Freezing one spin at a time: a lower bound for a C₁₁H₁₁ anion with one heptagon in the Hubbard model

The neutral parent is C₁₁H₁₁, with the SMILES [CH2]C=CC=C1C=CC=CC=C1. Its 11 carbons, numbered in that order, have one π orbital each, and the 11 bonds are 1–2–…–11 and 5–11. The Hamiltonian is H = −t Σ hᵢⱼ + U Σ nᵢ↑nᵢ↓, where hᵢⱼ = Σσ (c†ᵢσ cⱼσ + h.c.) hops along a bond. Here t = 1 and U = 3, so energies are in units of t.

We bound E₀, the lowest energy of this finite lattice model with 12 π electrons, from below using only 11×11 matrices.

Bounds are rounded outwards (lower ones down, upper ones up), unless marked “about”. Gaps and percentages come from the printed numbers.

The Hückel levels are −2.143, −1.689, −1.326, −1.247, −0.574, 0.267, 0.445, 0.849, 1.548, 1.802 and 2.068, so 12 free electrons close a shell below a gap of 0.178. Minimizing the one-body part and the interaction separately gives about −10.42. From above, the best determinant found, which breaks spin symmetry with |n↑ − n↓| up to 0.77, gives −4.189 and a Lanczos vector of spin 0 over 213,444 determinants gives E₀ ≤ −5.331, a correlation energy of 1.142.

Every multiplet has a state with six electrons of each spin. Write H = H↑ + H↓, where H↑ has the up spins' one-body terms and half of the interaction. The down electrons don't move in H↑ (a Falicov–Kimball model), so its minimum is found by freezing them on six atoms, raising those by 1.5, and filling the lowest six levels. H↓ has the same minimum. There are 462 patterns, in 254 symmetry classes, and all were bounded in interval arithmetic in 0.02 s. These are the lowest eight and the highest two. A bond is cut if just one of its ends holds a frozen electron.

frozen on | equivalent patterns | bonds cut | moving electrons there | energy ≥
{2, 4, 5, 6, 8, 10} | 2 | 9 | 1.94 | −3.0848
{2, 4, 6, 7, 8, 10} | 2 | 8 | 1.97 | −3.0328
{1, 2, 3, 5, 7, 10} | 1 | 8 | 1.93 | −3.0274
{2, 4, 5, 6, 8, 11} | 2 | 7 | 1.94 | −3.0270
{2, 5, 6, 7, 8, 10} | 2 | 7 | 1.97 | −3.0252
{2, 3, 4, 6, 8, 10} | 2 | 8 | 1.96 | −3.0250
{2, 4, 6, 7, 9, 11} | 2 | 10 | 2.01 | −3.0180
{2, 4, 6, 8, 9, 10} | 2 | 8 | 1.97 | −3.0153
{1, 2, 6, 7, 8, 9} | 2 | 3 | 2.42 | −2.4186
{1, 2, 3, 4, 6, 7} | 2 | 3 | 2.40 | −2.3902

With {2, 4, 5, 6, 8, 10} frozen, the filled levels are −1.363, −1.067, −0.759, −0.552, −0.211 and 0.868, and the next is 1.649. Before rounding, the filled levels add up to the table's first energy, so E₀ ≥ 2×(−3.0848) = −6.1696. That closes 84% of the distance from −10.42 to the upper bound and leaves 73% of the correlation energy.

Nothing yet makes the frozen and the moving electrons share one density, as the two spins do at Sᶻ = 0 in any multiplet. Adding Σ wᵢ(nᵢ↑ − nᵢ↓) to H↑ and subtracting it from H↓ leaves H unchanged, and keeps the halves mirror images. A moving electron now pays wᵢ and a frozen one −wᵢ. The table gives mean densities per spin and atom for the pattern above, each rounded on its own, and tuned values of w, with w₁ = 0.

equivalent atoms | frozen | moving | trial state | w
1 | 0 | 0.85 | 0.56 | 0
2 | 1 | 0.27 | 0.54 | −0.09
3 | 0 | 0.80 | 0.59 | −0.03
4 | 1 | 0.36 | 0.56 | −0.06
5 | 1 | 0.52 | 0.60 | −0.06
6, 11 | 1/2 | 0.57 | 0.53 | −0.01
7, 10 | 1/2 | 0.52 | 0.54 | −0.04
8, 9 | 1/2 | 0.51 | 0.51 | −0.03

lowest patterns now | bonds cut | filled levels' sum ≥ | Σw over the pattern | energy ≥
{1, 3, 4, 6, 8, 11} | 9 | −3.1203 | −0.14 | −2.9803
{2, 4, 5, 6, 8, 10} | 9 | −3.2700 | −0.29 | −2.9800
{2, 4, 6, 7, 9, 11} | 10 | −3.2175 | −0.24 | −2.9775
{2, 3, 4, 6, 8, 11} | 8 | −3.2075 | −0.23 | −2.9775
{2, 4, 6, 8, 9, 11} | 10 | −3.2073 | −0.23 | −2.9773
{1, 3, 6, 8, 9, 11} | 9 | −3.0847 | −0.11 | −2.9747

So E₀ ≥ 2×(−2.9803) = −5.9606, and the gap shrinks by 25%, to 55% of the correlation energy. For other U and electron numbers N the same steps give:

U | N | a lowest pattern at w = 0 | bonds cut | E₀ ≥ | with tuned w | E₀ ≤ (determinant)
−4 | 12 | {1, 3, 5, 6, 8, 10} | 10 | −31.027 | −30.943 | −28.793
0.5 | 12 | {2, 4, 6, 8, 9, 11} | 10 | −11.968 | −11.882 | −11.767
2 | 12 | {2, 4, 5, 6, 8, 10} | 9 | −8.231 | −8.081 | −6.974
4 | 12 | {2, 4, 5, 6, 8, 10} | 9 | −4.331 | −4.100 | −1.948
8 | 12 | {2, 4, 5, 6, 8, 11} | 7 | 1.637 | 1.869 | 4.260
16 | 12 | {2, 4, 5, 6, 8, 11} | 7 | 10.970 | 11.235 | 13.277
3 | 10 | {1, 3, 6, 8, 10} | 9 | −9.336 | −9.184 | −7.422
3 | 14 | {2, 3, 5, 7, 8, 9, 10} | 7 | −1.123 | −0.764 | 0.784